Choosing moments to bound the energy of a seven-site cluster with 11 bonds in the attractive Hubbard model

The seven sites have one orbital each, and the 11 bonds are 1–2–3–4–5, 1–4, 1–5, 2–4, 2–5, 3–5, 3–6 and 3–7. The Hamiltonian is H = −t Σ hᵢⱼ + U Σ nᵢ↑nᵢ↓, where hᵢⱼ = Σσ (c†ᵢσ cⱼσ + h.c.) hops along a bond. Here t = 1 and U = −4, so energies are in units of t.

E₀ is the lowest energy of this finite lattice model with seven electrons. Which of 11 families of constraints raise a lower bound on it most cheaply?

Bounds are rounded outwards (lower ones down, upper ones up), and in the table of candidates, shares between 1.5% and 2% are rounded down. Unless stated otherwise, gaps and percentages come from the printed numbers.

The one-electron levels are −3.739, −1.069, 0, 0.719, 1 (twice) and 2.089, so seven free electrons leave an open shell, with one in the orbital at 0.719, at a total of −8.90. With the interaction, the best determinant found gives E₀ ≤ −17.7779, and a Lanczos vector of spin 1/2 over 1225 determinants gives E₀ ≤ −18.2184. Their difference, 0.4405, serves as the correlation energy.

A ground state chosen with total Sᶻ = ½ makes the matrix ⟨A†B⟩ positive semidefinite for A, B in any list of operators, and has ⟨A†(Σnᵢ − 7)⟩ = ⟨A†(Sᶻ − ½)⟩ = 0, so the least ⟨H⟩ under these conditions is a lower bound. The first list has 1, cᵢσ, nᵢ, nᵢ↑nᵢ↓, cᵢ↑cᵢ↓, the spins Sᵢ and their adjoints. Averaging over the 12 permutations of the sites that preserve H leaves 110 unknown moments, and the bound is −20.8962, which up to rounding is the free value plus U for three pairs. No state has the optimal moments found. They make site 2 empty, single and double with probabilities p₀ = 0.732, p₁ = 0.033 and p₂ = 0.235, for which Cauchy–Schwarz limits √(⟨h₁₂⟩² + ⟨h₂₃⟩² + ⟨h₂₄⟩² + ⟨h₂₅⟩²) to √(8p₁)(√p₀ + √p₂) = 0.69, yet they have √(0.647² + 0.598² + 1.007² + 1.007²) = 1.67.

At site 1 the equations of motion are
  [c₁↑, H] = −c₂↑ − c₄↑ − c₅↑ − 4n₁↓c₁↑,
  [n₁↓c₁↑, H] = −4n₁↓c₁↑ − (n₁↓c₂↑ − S⁻₁c₂↓ + c†₂↓c₁↑c₁↓) − (n₁↓c₄↑ − S⁻₁c₄↓ + c†₄↓c₁↑c₁↓) − (n₁↓c₅↑ − S⁻₁c₅↓ + c†₅↓c₁↑c₁↓).
They suggest some of these 11 candidates, each taken together with adjoints, spin-rotated images and i ↔ j:
- Hubbard operators: nᵢ↓cᵢ↑ on the 7 sites
- bond hops: c†ᵢσ cⱼσ′ on the 11 bonds
- bond pairs: cᵢσ cⱼσ′ on the 11 bonds
- charge-dressed electrons: nᵢcⱼ↑ on the 11 bonds
- pair-dressed holes: c†ⱼ↓cᵢ↑cᵢ↓ on the 11 bonds
- spin-3/2 operators: S⁺ᵢcⱼ↓ on the 11 bonds
- spin-dressed Hubbard operators: Sᶻᵢ(nⱼ↓ − ½)cⱼ↑ + S⁻ᵢ(nⱼ↑ − ½)cⱼ↓ on the 11 bonds
- distant charge dressings: nᵢcₖ↑ on the 8 pairs i, k two bonds apart
- distant pair dressings: c†ₖ↓cᵢ↑cᵢ↓ on the 8 pairs i, k two bonds apart
- two-site density matrices: ρ ⪰ 0 on the 11 bonds
- three-site density matrices: ρ ⪰ 0 on the 17 connected triples

Each round tries every candidate left. The table gives the share of the remaining gap that it closes, and in brackets the moments that it adds. Of those that close at least 2% and a third of the round's largest share, the best per added moment is kept. A row ends when its family is kept. We stop after six rounds. Figures for sets whose bounds aren't printed use unrounded values.

candidate | round 1 | round 2 | round 3 | round 4 | round 5 | round 6
Hubbard operators | 83% (44) | 75% (22)
bond hops | 80% (173) | 67% (159) | 29% (159) | 41% (123) | 11% (111) | 8% (93)
bond pairs | 0.2% (98) | 4% (84) | 5% (84) | 3% (68) | 1.5% (51) | 0.1% (51)
charge-dressed electrons | 0.1% (140) | 11% (118) | 38% (148)
pair-dressed holes | 0% (122) | 15% (108) | 37% (152) | 69% (179)
spin-3/2 operators | 3% (215) | 5% (196) | 14% (233) | 24% (285) | 30% (337) | 27% (385)
spin-dressed Hubbard operators | 10% (171) | 15% (149) | 20% (166) | 12% (286) | 8% (364) | 12% (434)
distant charge dressings | 0% (81) | 1.5% (81) | 22% (89) | 28% (119) | 47% (156)
distant pair dressings | 0% (72) | 0.4% (72) | 19% (92) | 27% (154) | 33% (175) | 35% (144)
two-site density matrices | 50% (22)
three-site density matrices | 70% (698) | 40% (676) | 48% (660) | 57% (560) | 53% (473) | 52% (458)

round | added | moments | largest block | seconds for the kept set | E₀ ≥ | gap/correlation energy
1 | two-site density matrices | 132 | 14 | 0.1 | −19.5640 | 305%
2 | Hubbard operators | 154 | 14 | 0.1 | −18.5614 | 78%
3 | charge-dressed electrons | 302 | 23 | 0.2 | −18.4303 | 48%
4 | pair-dressed holes | 481 | 36 | 0.4 | −18.2844 | 15%
5 | distant charge dressings | 637 | 40 | 0.7 | −18.2532 | 7.9%
6 | distant pair dressings | 781 | 47 | 1.2 | −18.2410 | 5.1%

The pair-dressed holes work together with the two-site density matrices: they raise the bound by under 0.001 in round 1, but by 0.206 in round 2. Once the Hubbard operators are in, the gain from bond hops falls from 0.896 to 0.100. Leaving one family out of the final set multiplies its gap by 1.12 (two-site density matrices), 19 (Hubbard operators), 5.7 (charge-dressed electrons), 4.7 (pair-dressed holes), 1.95 (distant charge dressings) and 1.54 (distant pair dressings).

Here are some uncertified moments of the optima found, beside the symmetry-averaged trial state's.

moment | round 1 | round 2 | round 6 | trial state
⟨n₁⟩ | 1.135 | 1.026 | 1.226 | 1.228
⟨n₂⟩ | 0.656 | 0.557 | 0.428 | 0.419
⟨n₃⟩ | 0.951 | 0.976 | 0.949 | 0.939
⟨n₆⟩ | 1.473 | 1.663 | 1.770 | 1.788
⟨n₁↑n₁↓⟩ | 0.433 | 0.367 | 0.415 | 0.408
⟨n₂↑n₂↓⟩ | 0.229 | 0.151 | 0.082 | 0.076
⟨n₃↑n₃↓⟩ | 0.388 | 0.306 | 0.278 | 0.269
⟨n₆↑n₆↓⟩ | 0.652 | 0.762 | 0.810 | 0.820
⟨h₁₂⟩ | 0.719 | 0.740 | 0.722 | 0.727
⟨h₂₃⟩ | 0.753 | 0.629 | 0.632 | 0.635
⟨h₂₄⟩ | 0.707 | 0.726 | 0.791 | 0.795
⟨h₃₆⟩ | 0.888 | 0.838 | 0.786 | 0.782

The mean occupations per one-electron orbital, each rounded on its own, are:

level | round 1 | round 2 | round 6 | trial state
−3.739 | 1.992 | 1.928 | 1.898 | 1.899
−1.069 | 1.889 | 1.863 | 1.910 | 1.914
0.000 | 1.840 | 1.871 | 1.953 | 1.968
0.719 | 0.625 | 0.826 | 1.010 | 1.017
1.000 | 0.302 | 0.194 | 0.033 | 0.022
2.089 | 0.049 | 0.123 | 0.163 | 0.160

With the multipliers checked in interval arithmetic, the families kept give −18.2410 ≤ E₀ ≤ −18.2184. For other values of U, here is the bracket with the first list and Hubbard operators, and the share of it that one more family closes.

U | −8 | −2 | 1 | 2 | 4 | 8 | 16
E₀ ≤ | −28.977 | −13.321 | −6.919 | −5.470 | −3.933 | −2.399 | −1.297
E₀ ≥ | −29.883 | −13.462 | −7.055 | −6.260 | −5.161 | −3.756 | −2.342
bond hops | 23% | 37% | 39% | 42% | 41% | 41% | 42%
bond pairs | 0% | 0% | 3% | 12% | 11% | 12% | 15%
charge-dressed electrons | 33% | 41% | 57% | 16% | 16% | 17% | 15%
pair-dressed holes | 38% | 39% | 9% | 8% | 8% | 7% | 6%
spin-3/2 operators | 12% | 6% | 0.2% | 0.2% | 0.4% | 0.4% | 0.4%
spin-dressed Hubbard operators | 9% | 3% | 2% | 10% | 19% | 32% | 67%
distant charge dressings | 12% | 12% | 7% | 1% | 1% | 0.4% | 0.1%
distant pair dressings | 13% | 16% | 7% | 1% | 1% | 0.4% | 0.1%
two-site density matrices | 29% | 13% | 24% | 24% | 27% | 33% | 40%
three-site density matrices | 59% | 63% | 55% | 44% | 49% | 58% | 65%